Ground-state bootstrap of a double well coupled to two harmonic modes

On the whole of ℝ³, with ħ = 1, H = ½(p_x² + p_y² + p_z²) + V and
  V = 0.5(x² − 3)² + 0.5x + 2y² + x²y² + 3(z − y)².
Bound the ground energy E₀ on both sides.

Bounds, including derived ones, are rounded outwards (lower ones down, upper ones up). Widths and growth factors come from the printed numbers, and keep two significant digits.

Expanded, V = 0.5x⁴ + x²y² − 3x² + 5y² − 6yz + 3z² + 0.5x + 4.5. The ground state is invariant under (y, z) → (−y, −z). The partial derivatives of V are
  V_x = 2x³ + 2xy² − 6x + 0.5
  V_y = 2x²y + 10y − 6z
  V_z = −6y + 6z
Stationarity, ⟨[H, O]⟩ = 0, gives
  O = xp_x: ⟨p_x²⟩ = 2⟨x⁴⟩ + 2⟨x²y²⟩ − 6⟨x²⟩ + 0.5⟨x⟩
  O = yp_y: ⟨p_y²⟩ = 2⟨x²y²⟩ + 10⟨y²⟩ − 6⟨yz⟩
  O = zp_z: ⟨p_z²⟩ = −6⟨yz⟩ + 6⟨z²⟩
  O = p_x: 2⟨x³⟩ + 2⟨xy²⟩ − 6⟨x⟩ + 0.5 = 0
  O = yp_z − zp_y: −2⟨x²yz⟩ − 6⟨y²⟩ − 4⟨yz⟩ + 6⟨z²⟩ = 0
So E₀ = ⟨ε⟩, with ε = 1.5x⁴ + 3x²y² − 6x² + 10y² − 12yz + 6z² + 0.75x + 4.5.

Every state has ⟨O†O⟩ ≥ 0, and the ground state also has ⟨O†[H, O]⟩ ≥ 0, as O cannot lower its energy. For O = ∂_x + W, with a polynomial W, these are ⟨P⟩ ≥ 0 and ⟨N⟩ ≥ 0, where
  P = xV_x + W² − W_x, N = ½V_xx − 2WV_x + 0.5|∇W|², and likewise in the other variables.

From below:
  O = ∂_x + 1.5 + 0.1x − 0.5x²: P₁ = 2.25x⁴ + 2x²y² − 0.1x³ − 7.49x² + 1.8x + 2.15
  O = ∂_y + 2.9y − 1.2z: P₂ = 2x²y² + 18.41y² − 12.96yz + 1.44z² − 2.9
  O = ∂_z − 1.2y + 2.1z: P₃ = 1.44y² − 11.04yz + 10.41z² − 2.1
  ε − 0.5P₁ − 0.5P₂ − 0.5P₃ = 0.375x⁴ + x²y² + 0.05x³ − 2.255x² + 0.075y² + 0.075z² − 0.15x + 5.925
This equals 2.5 + 0.075y² + x²y² + 0.075z² + vᵀGv, where the positive pivots of G's Gaussian elimination show that it is a sum of squares:
  v = (x², x, 1), G = [0.375, 0.025, −1.13; 0.025, 0.005, −0.075; −1.13, −0.075, 3.425], pivots ≈ 0.38, 0.0033, 0.020
Hence E₀ ≥ 2.5.

Give weight 1 to x and y and weight 2 to z and each momentum. Both conditions, for all O up to a total weight, and stationarity, for products of two such O, form a semidefinite program in the moments. Its least and greatest ⟨H⟩ bound E₀, and its duals are checked exactly. The width between the bounds is relative to the zero-point energy, E₀ − min V ≈ 4.73.

constraints | free moments | lower | upper | width | seconds
⟨V⟩ with position moments only | 11 | −0.8763 | none | — | 0.05
weight 2, without ⟨O†[H, O]⟩ ≥ 0 | 10 | 2.57 | none | — | 0.07
weight 2 (10 operators) | 13 | 2.57 | 6.22 | 0.77 | 0.1
weight 3 (22 operators) | 37 | 3.801 | 5.97 | 0.46 | 0.2
weight 4 (49 operators) | 75 | 3.850786 | 5.37 | 0.32 | 1
weight 5 (91 operators) | 157 | 3.8508786 | 3.865 | 0.0030 | 22
weight 6 (168 operators) | 262 | 3.85088055 | 3.85088150 | 2.0×10⁻⁷ | 220

Trial states give E₀ ≤ 4.03 (Hartree product) and E₀ ≤ 3.8508857 (34 oscillator states a variable). The bootstrap's upper bound passes the first at weight 5.

With constraints left out at weight 4, each bound's distance from the opposite end of the best interval, [3.85088055, 3.85088150], grows by the factor in brackets:

restriction | lower | upper
momenta appear in no product | 3.68 (×1800) | 6.18 (×1.5)
no product of two momenta | 3.8482 (×28) | 5.52 (×1.1)
⟨O†[H, O]⟩ ≥ 0 only to weight 3, stationarity kept | 3.816 (×370) | 5.96 (×1.4)
⟨O†O⟩ only to weight 3 | 3.8493 (×17) | 5.48 (×1.1)
no O of weight 4 acts on x | 3.802 (×510) | 5.95 (×1.4)

The same constraints bound other means. The further columns are uncertified.

mean of | certified at weight 4 | a loose optimum at weight 2, without ⟨O†[H, O]⟩ ≥ 0 | Hartree product state
x | [−1.6, 1.5] | −0.040 | −1.59
x² | [2.23, 2.69] | 3.01 | 2.71
y² | [0.1512, 0.1595] | 0.22 | 0.13
z² | [0.2541, 0.2593] | 0.30 | 0.20
x²y² | [0.335, 0.392] | 0.00035 | 0.35
yz | [0.0679, 0.0740] | 0.12 | 0 within 10⁻⁴
x²z² | [0.56, 0.68] | not fixed | 0.55
x⁴ | [6.6, 8.9] | 9.08 | 8.97
p_x² | [1.18, 1.56] | 0.083 | 1.57

The covariance of x² and y² is in [−0.10, 0.06], which leaves its sign open. O = 0.63y + z + 0.13xy + 0.04xz + 0.02x²y has zero mean, ⟨O[H, O]⟩ ≤ 0.9376 and ⟨O²⟩ ≥ 0.3195, so E₁ − E₀ ≤ 2.935 (diagonalization gives 1.733). The harmonic approximation min V + ½Σω, with min V ≈ −0.876 and ω ≈ 1.80, 3.58, 4.36, gives 3.994, which is provably too high.